Rydberg blockade on a 13-site patch of the honeycomb lattice, at detuning Δ = 0

13 atoms sit on a triangular grid of spacing 1 (dots are empty):
   .   1   .   2   3
 .   .   4   5   .   6
   7   8   .   9  10
11   .  12  13   .   .
A radius of 1.9 blockades 33 pairs. No such pair may be doubly excited. In units of half the Rabi frequency, H = −Σ σˣᵢ − Δk on the allowed configurations, where k counts excited atoms and Δ = 0. Bound the lowest energy E₀.

Bounds, including those on Hψ/ψ, ⟨k⟩ and the cliques' levels, are rounded outwards (lower ones down, upper ones up). Widths come from the printed bounds.

Keeping the blockade only inside the cliques {1}, {2,3,6}, {4,7,8,12}, {5,9,10,13}, {11} enlarges the space, which can only lower the energy. Each clique is then a superatom whose drive grows as √size, with lowest level −√4 = −2, −√3 > −1.733 and −√1 = −1, so E₀ ≥ −2×2 − 1.733 − 2×1 = −7.733.

Off-diagonal elements are ≤ 0, so E₀ ≥ min Hψ/ψ for any ψ > 0 (Barta). The N(k) configurations with k excitations leave at most F(k) atoms free to be excited. Take ψ = 0.62ᵏ. Then Hψ/ψ (last column) is lowest for an excited set that leaves the most free:
k | N | such a set | its free atoms | F | −k/0.62 − 0.62F ≥
0 | 1 | {} | {1…13} | 13 | −8.06
1 | 13 | {11} | {1…6,9,10,12,13} | 10 | −7.82
2 | 45 | {1,11} | {2,3,6,9,10,12,13} | 7 | −7.57
3 | 49 | {1,11,12} | {2,3,6,10} | 4 | −7.32
4 | 19 | {1,2,10,11} | {12} | 1 | −7.08
5 | 1 | {1,2,10,11,12} | {} | 0 | −8.07
So this ψ gives E₀ ≥ −8.07. From above, ψ = 0.55ᵏ weights the rows by N×0.3025ᵏ ≈ 1, 3.93, 4.12, 1.36, 0.159, 0.00253. The unrounded weights give ⟨k⟩ ≥ 1.5978, so E₀ ≤ −(2/0.55)⟨k⟩ ≤ −5.81.

Now let ψ be any function of k. Barta gives E₀ ≥ −7.52 if every ratio r(k) = ψ(k+1)/ψ(k) has F(k)r(k) ≤ 7.52 − k/r(k−1). Rounding each down:
  r(0) = 7.52/13 → 0.578
  r(1) = (7.52 − 1/0.578)/10 → 0.578
  r(2) = (7.52 − 2/0.578)/7 → 0.579
  r(3) = (7.52 − 3/0.579)/4 → 0.584
  r(4) = (7.52 − 4/0.584)/1 → 0.67
and finally 7.52 − 5/0.67 ≈ 0.057 ≥ 0. This is a tridiagonal eigenproblem with squared off-diagonals (k+1)F(k) = 13, 20, 21, 16, 5. Rayleigh's upper bound replaces F(k) by its mean (k+1)N(k+1)/N(k), giving 13, 2²×45/13 ≈ 13.8, 3²×49/45 ≈ 9.80, 4²×19/49 ≈ 6.20, 5²×1/19 ≈ 1.32.

Or each excited atom brings its own factor:
atoms | neighbours | factor | true occupation ≈
11 | 11: {7,8} | 0.83 | 0.33
1 | 1: {4,5,8} | 0.77 | 0.36
3 | 3: {2,5,6,10} | 0.56 | 0.14
6 | 6: {2,3,9,10} | 0.56 | 0.12
7 | 7: {4,8,11,12} | 0.47 | 0.11
2 | 2: {3,4,5,6,9} | 0.61 | 0.16
10 | 10: {3,5,6,9,13} | 0.61 | 0.12
12 | 12: {4,7,8,9,13} | 0.7 | 0.16
13 | 13: {5,8,9,10,12} | 0.5 | 0.16
4 | 4: {1,2,5,7,8,9,12} | 0.45 | 0.05
8 | 8: {1,4,5,7,11,12,13} | 0.29 | 0.02
9 | 9: {2,4,5,6,10,12,13} | 0.5 | 0.05
5 | 5: {1,2,3,4,8,9,10,13} | 0.36 | 0.03
Of the 128 configurations, none is worse than the first of these three:
  {3,8,9} excited, none free: −1/0.56 − 1/0.29 − 1/0.5 ≥ −7.234
  {4,6,11,13} excited, none free: −1/0.45 − 1/0.56 − 1/0.83 − 1/0.5 ≥ −7.213
  {3,4,11,13} excited, none free: −1/0.56 − 1/0.45 − 1/0.83 − 1/0.5 ≥ −7.213
So E₀ ≥ −7.234, against −8.07 with one factor.

Barta's and Rayleigh's bounds, each optimized separately, with parameters counted after symmetry and widths relative to the 6.0964 that driving provably gains:
  ψ(k), from the two tridiagonal eigenvalues (5 parameters): [−7.5139, −5.8604], 27%
  a factor per excited atom (13 parameters): [−7.2108, −6.0650], 19%
  × a function of k (17 parameters): [−6.6380, −6.0755], 9.2%
  × a factor per free atom (28 parameters): [−6.1783, −6.0948], 1.4%
  × pair factors at distance 2 in the blockade graph (55 parameters, 0.2 s): [−6.1351, −6.0958], 0.64%
  eigenvector (all 128 configurations): [−6.0965, −6.0964]

Elsewhere ψ(k) gives [−2.80, −2.53] at Δ = −4, [−13.24, −11.09] at Δ = 2 and [−100.26, −100.06] at Δ = 20. For large Δ the ends approach −5Δ − 5/Δ and −5Δ − 1.32/Δ.